Ground-state phase diagram of the Ising model on the bcc lattice

The infinite bcc lattice consists of the integer points (x, y, z) with all three coordinates even or all odd, with metric R² = x² + y² + z². Each site has a spin σ = ±1, and H = Σ J σᵢσⱼ + Σ Y σᵢσⱼσₖσₗ, counting each pair once, with couplings labelled by symmetry class. Y acts on every image of the rhombus (1,−1,−1), (0,0,0), (2,0,0), (1,1,1) (6 per site).

class | R² | example | pairs per site
1 | 3 | (0,0,0) to (1,1,1) | 4
3 | 8 | (0,0,0) to (2,2,0) | 6

Bound the ground-state energy per site, E₀, for all real J₁, J₃ and Y.

With spatial averages C = ⟨σᵢσⱼ⟩ and U = ⟨σᵢσⱼσₖσₗ⟩, the energy per site is E = 4J₁C₁ + 6J₃C₃ + 6YU. An inequality that holds in every state of a small cluster can be averaged over all the cluster's symmetry images. That makes it a linear constraint on these moments in any configuration, periodic or not. Below, a, b, c, … are the values on a cluster's sites, in order, and brackets give the classes of their pairs.

On the rhombus a (1,−1,−1), b (0,0,0), c (2,0,0), d (1,1,1), add these lines, whose means follow the arrows:
  −(ab + ac + bd + cd) → −4C₁
  2abcd → 2U
Over 2⁴ states the least sum is −2, so L₁ = 1 − 2C₁ + U ≥ 0.
On the sites of L₁, add:
  ab + ac + bd + cd → 4C₁
  2abcd → 2U
Over 2⁴ states the least sum is −2, so L₂ = 1 + 2C₁ + U ≥ 0.
On the centred tetrahedron a (0,0,0), b (2,2,0), c (1,1,1), d (2,0,2), e (0,2,2) [ac, bc, cd, ce in class 1; ab, ad, ae, bd, be, de in 3], ⟨(a+b−c+d+e)²⟩ = 5 − 8C₁ + 12C₃ ≥ 1, as the sum is odd, so L₃ = 1 − 2C₁ + 3C₃ ≥ 0.
On the sites of L₃, ⟨(a+b+c+d+e)²⟩ = 5 + 8C₁ + 12C₃ ≥ 1, so L₄ = 1 + 2C₁ + 3C₃ ≥ 0.
On a (1,1,−1), b (0,0,0), c (2,0,0), d (0,2,0), e (1,1,1), add:
  −(ac + ad + ce + de) − 2(ab + be) → −8C₁
  6cd → 6C₃
  2(bc + bd) − 4ae → 0, in a further class 2, with R² = 4
  −6acde → −6U
Over 2⁵ states the least sum is −8, so L₅ = 4 − 4C₁ + 3C₃ − 3U ≥ 0.
On the sites of L₅, add:
  2(ab + be) + ac + ad + ce + de → 8C₁
  6cd → 6C₃
  2(bc + bd) − 4ae → 0, in class 2
  −6acde → −6U
Over 2⁵ states the least sum is −8, so L₆ = 4 + 4C₁ + 3C₃ − 3U ≥ 0.
On a (0,0,0), b (2,0,0), c (0,2,0), d (1,−1,1), e (−1,1,1), f (1,1,1), g (0,0,2), add:
  af − (ad + ae + bd + ce) − 2(bf + cf + dg + eg) − 3fg → −14C₁
  2(bg + cg) + bc + de → 6C₃
  df + ef − (ab + ac) → 0, in class 2
  adeg + bdfg + cefg → 3U
Over 2⁷ states the least sum is −5, so L₇ = 5 − 14C₁ + 6C₃ + 3U ≥ 0.
On the sites of L₇, add:
  3fg + 2(bf + cf + dg + eg) + ad + ae + bd + ce − af → 14C₁
  2(bg + cg) + bc + de → 6C₃
  df + ef − (ab + ac) → 0, in class 2
  adeg + bdfg + cefg → 3U
Over 2⁷ states the least sum is −5, so L₈ = 5 + 14C₁ + 6C₃ + 3U ≥ 0.

These, with the obvious 1 − C₃ ≥ 0 and 1 − U ≥ 0, enclose a polytope with 7 vertices. As E is linear, its least value at a vertex bounds E₀ from below.

vertex | k with Lₖ = 0 | C₁ | C₃ | U | E
I | 1, 5, 7 | 1 | 1 | 1 | 4J₁ + 6J₃ + 6Y
II | 3, 4, 5, 6 | 0 | −1/3 | 1 | 6Y − 2J₃
III | 2, 6, 8 | −1 | 1 | 1 | 6J₃ + 6Y − 4J₁
IV | 3, 5, 7 | 1/2 | 0 | 2/3 | 2J₁ + 4Y
V | 1, 2 | 0 | 1 | −1 | 6J₃ − 6Y
VI | 1, 2, 3, 4, 7, 8 | 0 | −1/3 | −1 | −2J₃ − 6Y
VII | 4, 6, 8 | −1/2 | 0 | 2/3 | 4Y − 2J₁

Periodic structures realize these:
I: σ = +1 everywhere.
II: σ = −1 only where x − z ≡ 0 mod 4 (2-site cell).
III: σ = −1 only where x ≡ 0 mod 2 (2-site cell, B2 order).
IV: σ = −1 only where x − z ≡ 0, 2 mod 8 (4-site cell).
V: σ = −1 only where x + y + z ≡ 0, 1 mod 4 (4-site cell, B32 order).
VI: σ = −1 only where z ≡ 0, 1 mod 4 (4-site cell, B11 order).
VII: σ = −1 only where 3x − z ≡ 0, 2 mod 8 (4-site cell).

As all 7 are realized, the bound is always exact. A realized vertex is a ground state wherever no adjacent vertex (in brackets) is lower:
I: J₁ + 2J₃ ≤ 0 (II), J₁ ≤ 0 (III), J₁ + 3J₃ + Y ≤ 0 (IV), J₁ + 3Y ≤ 0 (V), J₁ + 2J₃ + 3Y ≤ 0 (VI).
II: J₁ + 2J₃ ≥ 0 (I), 2J₃ ≥ J₁ (III), J₁ + J₃ ≥ Y (IV), Y ≤ 0 (VI), J₃ ≥ J₁ + Y (VII).
III: J₁ ≥ 0 (I), J₁ ≥ 2J₃ (II), J₁ ≥ 3Y (V), J₁ ≥ 2J₃ + 3Y (VI), J₁ ≥ 3J₃ + Y (VII).
IV: J₁ + 3J₃ + Y ≥ 0 (I), Y ≥ J₁ + J₃ (II), J₁ + J₃ + 5Y ≤ 0 (VI).
V: J₁ + 3Y ≥ 0 (I), 3Y ≥ J₁ (III), J₃ ≤ 0 (VI).
VI: J₁ + 2J₃ + 3Y ≥ 0 (I), Y ≥ 0 (II), 2J₃ + 3Y ≥ J₁ (III), J₁ + J₃ + 5Y ≥ 0 (IV), J₃ ≥ 0 (V), J₃ + 5Y ≥ J₁ (VII).
VII: J₁ + Y ≥ J₃ (II), 3J₃ + Y ≥ J₁ (III), J₁ ≥ J₃ + 5Y (VI).

The last table starts from the box in which each moment has its own range, and admits the Lₖ by cluster size. It counts the region's vertices and those that a structure realizes. The searches whose results were kept took 0.2 s, with candidate clusters and inequalities already listed.

inequalities | vertices | realized | relative volume
none | 8 | 2 | 4.00
up to 4 sites | 6 | 3 | 2.00
up to 5 sites | 7 | 5 | 1.06
up to 7 sites | 7 | 7 | 1.00